Is there a bond in the 15tφ state of LiH³⁺?

An electron in ℝ³ has H = −½Δ − 3/r_A − 1/r_B in atomic units, with A and B fixed R apart. In ξ = (r_A+r_B)/R and η = (r_B−r_A)/R, the level that becomes 15t in the united atom, 15tφ, has axial angular momentum m = 3, no node in ξ and 11 nodes in η. With its energy E(R), does W = E + 3/R have a well, or dip under its limit at infinite R?

Bounds are rounded outwards (lower ones down, upper ones up), with the well's depth rounded down and distances after "good to" up. The percentage comes from the printed numbers.

The levels 4fφ, 5gφ, … differ only in η nodes and never cross. At large R the first 11 go to A's n = 4 to 13 and B's n = 4, so 15tφ ends at −9/392 on A, with n = 14 and parabolic numbers n₁ = 0, n₂ = 10. There W ≈ −0.02296 + 2/R − 70/R² − 4410/R³ (uncertified), which repels at long range through the charges 1 and 2 of the fragments.

With E = −2p²/R², 2r_Ar_B(H−E) is the sum of X = −∂(ξ²−1)∂ + 9/(ξ²−1) + p²(ξ²−1) − 4Rξ on ξ > 1 and Y = −∂(1−η²)∂ + 9/(1−η²) + p²(1−η²) − 2Rη on |η| < 1. X's lowest eigenvalue α and Y's twelfth β grow with p and cancel at the level, so 15tφ lies above a trial energy exactly when α + β > 0 there. On Laguerre and Legendre series, X and Y are diagonal plus a sum of squares. Dropping the squares beyond a cut gives exact floors under α and β, and zeroing the coefficients beyond it gives ceilings.
An uncertified scan of the curve suggests three distances, and their energies the trial value W = −0.0202, where p² = 1.5R + 0.0101R²:
R = 250, p² ≈ 1006.3: α ≥ −812 and β ≥ 821, so α + β ≥ 9.
R = 300, p² ≈ 1359.0: α ≤ −972.2 and β ≤ 971.7, so α + β ≤ −0.5.
R = 350, p² ≈ 1762.3: α ≥ −1132.4 and β ≥ 1132.7, so α + β ≥ 0.3.
So W is under −0.0202 at 300 but above it at 250 and 350, and has a minimum between. Shorter cuts at N Laguerre and L Legendre terms show how many that takes:
N | L | W(250) ≥ | W(300) ≤ | W(350) ≥ | well? | time
2 | 30 | −0.031331 | −0.017444 | −0.062453 | undecided | 20 ms
2 | 33 | −0.022906 | −0.019068 | −0.038932 | undecided | 30 ms
2 | 36 | −0.021923 | −0.020168 | −0.031620 | undecided | 30 ms
3 | 39 | −0.019857 | −0.020239 | −0.022576 | undecided | 30 ms
3 | 42 | −0.019846 | −0.020239 | −0.020189 | yes | 30 ms
4 | 42 | −0.019821 | −0.020239 | −0.020176 | yes | 30 ms

Closer triples narrow it. W(280) is at least 5.6×10⁻⁵ under W(270) and 1.9×10⁻⁵ under W(290). W(274) is at least 3.1×10⁻⁵ under W(272) and 4.2×10⁻⁶ under W(276). W(273.8) is at least 1.7×10⁻⁶ under W(273.6) and 4.3×10⁻⁷ under W(274). So a minimum lies within 0.2 of 273.8, where W ≤ −0.020289.

Here are more enclosures along 15tφ. The kinetic energy T, and W's slope, which the virial theorem gives as −(W+T)/R from unrounded values, are uncertified.
R | E | W + 9/392 | T | slope
160 | [−0.03671, −0.03670] | [0.00499, 0.00501] | 0.0179 | 6.3×10⁻⁷
220 | [−0.03279, −0.03278] | [0.00380, 0.00382] | 0.0244 | −2.4×10⁻⁵
280 | [−0.03100, −0.03099] | [0.00267, 0.00269] | 0.0197 | 2.0×10⁻⁶
340 | [−0.02901, −0.02900] | [0.00277, 0.00279] | 0.0198 | 1.1×10⁻⁶
400 | [−0.02764, −0.02763] | [0.00281, 0.00283] | 0.0199 | 6.7×10⁻⁷

To cover the gaps between these points, note that the product RE falls as R grows, with slope −T. So a floor under E at R keeps W ≥ −0.0204 inwards as far as (RE + 3)/(−0.0204):
E(400) ≥ −0.02764 gives RW ≥ −8.056, good to 395.
E(395) ≥ −0.02774 gives RW ≥ −7.9573, good to 390.1.
E(390.1) ≥ −0.02784 gives RW ≥ −7.860384, good to 385.4.
E(385.4) ≥ −0.02793 gives RW ≥ −7.764222, good to 380.6.
E(380.6) ≥ −0.02804 gives RW ≥ −7.672024, good to 376.1.
E(376.1) ≥ −0.02813 gives RW ≥ −7.579693, good to 371.6.
E(371.6) ≥ −0.02823 gives RW ≥ −7.490268, good to 367.2.
E(367.2) ≥ −0.02833 gives RW ≥ −7.402776, good to 362.9.
E(362.9) ≥ −0.02844 gives RW ≥ −7.320876, good to 358.9.
E(358.9) ≥ −0.02853 gives RW ≥ −7.239417, good to 354.9.
In all, 63 steps reach 0, the shortest 1.4 long at R = 275. W ≥ −0.02032 takes 109 steps (3.4 s). W ≥ −0.020293 takes 194 steps (6.1 s).

So the least W for R ≤ 400 is in [−0.020293, −0.020289], a gap of 2.6% of the depth 0.000154 that comes next. Leaving the well outwards costs at least 0.000154 hartree, as W(400) ≥ −0.020135. Its bottom is at least 0.0026 above −9/392, so this well is only metastable.